Heat-bath dynamics of a lattice gas with excluded distances

Each site of an infinite chain is empty (0) or holds a particle (1). There may be no pair of particles at distance 2. A configuration's weight has a factor 1/2 for each particle and 3 for each pair of particles at distance 1. At rate 1 each site is redrawn given all the others. Bound the generator's gap Δ in equilibrium.

All bounds are rounded outwards (lower ones down, upper ones up). The percentage width comes from the printed bounds, as does the percentage after “at least”, which is rounded down.

Minus the generator is H = Σhᵢ, with projectors hᵢ = 1 − (conditional average over site i). In each context, with a dot for that site, the odds of 0:1 are
2:1 in 00·00
2:3 in 00·10 01·00
Elsewhere its value is forced.
The moves connect all fillings of 3 or more sites, so only constants are invariant.

Path coupling gives Δ ≥ κ if a one-site difference between two copies always heals faster, by κ, than it spreads. It spreads to a neighbour at the difference of that neighbour's two flip rates. The worst contexts, one for each net rate:
context | healing rate | spreading rates at offsets −2,−1,1,2 | net
1000·0001 | 1 | 0, 4/15, 4/15, 0 | 7/15
0000·0011 | 1 | 1/3, 4/15, 0, 0 | 2/5
0000·0001 | 1 | 1/3, 4/15, 4/15, 0 | 2/15
0000·0000 | 1 | 1/3, 4/15, 4/15, 1/3 | −1/5
0001·0010 | 1 | 3/5, 4/15, 0, 3/5 | −7/15
So it fails.

On 2 free sites (in parentheses) between fixed ones, the nonzero blocks of H are
00(00,01,10,11)00: [[10,−5,−5,0], [−10,19,0,−9], [−10,0,19,−9], [0,−6,−6,12]]/15, eigenvalues 0, 11/15, 19/15, 2
00(00,10)01 (and 5 more with this spectrum): [[1,−1], [−2,2]]/3, eigenvalues 0, 1

On 3 free sites, the nonzero blocks of H are
00(000,001,010,011,100,110)00: [[15,−5,−5,0,−5,0], [−10,19,0,−9,0,0], [−10,0,28,−9,0,−9], [0,−6,−6,12,0,0], [−10,0,0,0,19,−9], [0,0,−6,0,−6,12]]/15, characteristic polynomial x(75x² − 155x + 58)(225x³ − 1110x² + 1669x − 752), eigenvalues 0, (31 − √265)/30, 0.840, (31 + √265)/30, 1.59, …
00(000,010,100,110)01 (and 1 more with this spectrum): [[10,−5,−5,0], [−10,19,0,−9], [−10,0,19,−9], [0,−6,−6,12]]/15, eigenvalues 0, 11/15, 19/15, 2
00(000,001,100)10 (and 1 more with this spectrum): [[14,−9,−5], [−6,6,0], [−10,0,10]]/15, characteristic polynomial x(5x² − 10x + 4), eigenvalues 0, (5 − √5)/5, (5 + √5)/5
00(000,100)11 (and 6 more with this spectrum): [[1,−1], [−2,2]]/3, eigenvalues 0, 1
01(000,001,100)10: [[6,−3,−3], [−2,2,0], [−2,0,2]]/5, eigenvalues 0, 2/5, 8/5

A short certificate, checked exactly, is M = 0.2{h₁,h₂} + 0.3{h₂,h₃} + 0.3{h₃,h₄} + 0.2{h₄,h₅} + 0.48{h₁,h₃} + 0.04{h₂,h₄} + 0.48{h₃,h₅} + 0.5{h₁,h₄} + 0.5{h₂,h₅} + {h₁,h₅} + ΣᵢΣ_P aᵢ(P) Pᵢ ≥ 0, where h = ΣP, with one projector P for each context:
context | a₁, a₂, a₃, a₄, a₅ | 1 − Σa
00·00 | 0.15, 0.15, 0.25, 0.15, 0.13 | 0.17
00·10 | 0.2, −0.05, 0.5, −0.03, 0.21 | 0.17
01·00 | 0.2, −0.03, 0.5, −0.05, 0.21 | 0.17
The anticommutators have total weight 1 at each distance up to 4, as in H², and farther terms commute and have products ≥ 0. So the translates of M add up to at most H² − 0.17H, and Δ ≥ 0.17.

The transfer matrix on 00, 01, 10, 11 is [[2,1,0,0], [0,0,2,3], [2,0,0,0], [0,0,2,0]]/2. From 4x⁴ − 4x³ − 2x − 3 = 0 its top eigenvalue is 1.469, with left vector (1, 0.3405, 0.4686, 0.3477) and right (1, 0.9372, 0.6809, 0.4636). Unrounded, these give P(000) = 0.378, P(001) = 0.177, P(010) = 0.088, P(011) = 0.090, P(100) = 0.177, P(110) = 0.090.

Upper bounds. A test function Σₓe^(ikx)uₓ gives Δ ≤ f/S, its Dirichlet form over its variance, per site. Below, [w] is 1 where the string w occurs and 0 elsewhere. For u = [0] at k = π/2, f sums probability × rate × |change|² over one direction of each move that contributes: (1→0)1 0.0896 × 2/5 × 1; 0(1→0)0 0.0877 × 2/3 × 1; 1(1→0) 0.0896 × 2/5 × 1. S is the Fourier sum of the covariances at all distances, and both come from unrounded values. The best few distinct bounds from each length of string, with k the best multiple of π/2 or π/3 for each u:
u | mean | covariance at distance 0, 1, … | k | S | f | Δ ≤
[0] | 0.733 | 0.196, 0.0184, −0.0713 | π/2 | 0.410 | 0.130 | 0.318
[00] | 0.556 | 0.247, 0.0696, −0.0512 | π/2 | 0.3984 | 0.1886 | 0.474
[01] | 0.177 | 0.146, −0.0314, −0.0314 | π/2 | 0.256 | 0.130 | 0.508
[001] | 0.177 | 0.146, −0.0314, −0.0314 | π/2 | 0.256 | 0.130 | 0.508
[011] | 0.0896 | 0.0816, −0.00803, −0.00803 | π/2 | 0.1144 | 0.07168 | 0.627
[0011] | 0.0896 | 0.0816, −0.00803, −0.00803, −0.00803 | π/2 | 0.1144 | 0.07168 | 0.627
Optimizing u on 3, 4, 5, 7, 9 sites (2, 3, 6, 15, 40 parameters, 0.07 s) gives Δ ≤ 0.301, 0.301, 0.2859, 0.28540, 0.28537 at k = 11π/24.

Lower bounds. Let εₘ be the least nonzero level of m consecutive terms with the worst fixed boundary. Terms more than 2 apart commute, so their products are ≥ 0, and ‖h‖ ≤ 1. Squaring the block and adding its translates, as Knabe did, then gives Δ ≥ (mεₘ − 2²)/(m − 2), which no length below makes positive. More flexibly, a semidefinite program makes Σᵢⱼhᵢhⱼ/(m − |i − j|) − γΣhᵢ/m + Y⊗1 − 1⊗Y ≥ 0 on the block, where Y acts on the excited states of m − 1 terms, within each class of strings that they connect. Over all translates Y cancels and only distant products are missing, so H² ≥ γH and Δ ≥ γ.
m | largest matrix | εₘ ≥ | that boundary | unknowns in Y | γ | seconds
3 | 6 | 2/5 | 01…10 | 12 | fails (≈ −0.026) | 0.03
4 | 9 | 0.4283 | 00…00 | 43 | 0.0228 | 0.09
5 | 15 | 0.3988 | 00…10 | 130 | 0.242 | 0.1
6 | 25 | 0.3658 | 00…00 | 371 | 0.253 | 0.2
7 | 40 | 0.3634 | 01…10 | 1020 | 0.2804 | 0.6
8 | 64 | 0.3434 | 00…00 | 2754 | 0.2837 | 5
9 | 104 | 0.3434 | 00…01 | 7344 | 0.28441 | 64

What mattered at m = 7. Each version of that inequality is limited by a worst block state (uncertified), whose products at distance 0, 1, … add up to about the best γ, in units of its energy. With Y = 0 it has 17, ≈0, 32, 2, 32, ≈0, 17% of its energy on successive terms, whereas Y forces equal shares.
version | % of its energy in the leading contexts | products by distance | γ
Y = 0 | 00·10: 36, 01·00: 36, 00·00: 28 | 1.000, −0.049, −0.861, 0.013, 0.044, ≈0, ≈0 | 0.146
no products beyond distance 2 | 00·00: 38, 00·10: 31, 01·00: 31 | 1.000, −0.073, −0.799 | 0.127
full | 00·00: 38, 00·10: 31, 01·00: 31 | 1.000, −0.072, −0.698, 0.006, 0.044, 0.0003, 0.0002 | 0.2804

So 0.28441 ≤ Δ ≤ 0.28537, a width of 0.34% of the upper bound. The level ε₉ exceeds Δ by at least 20%.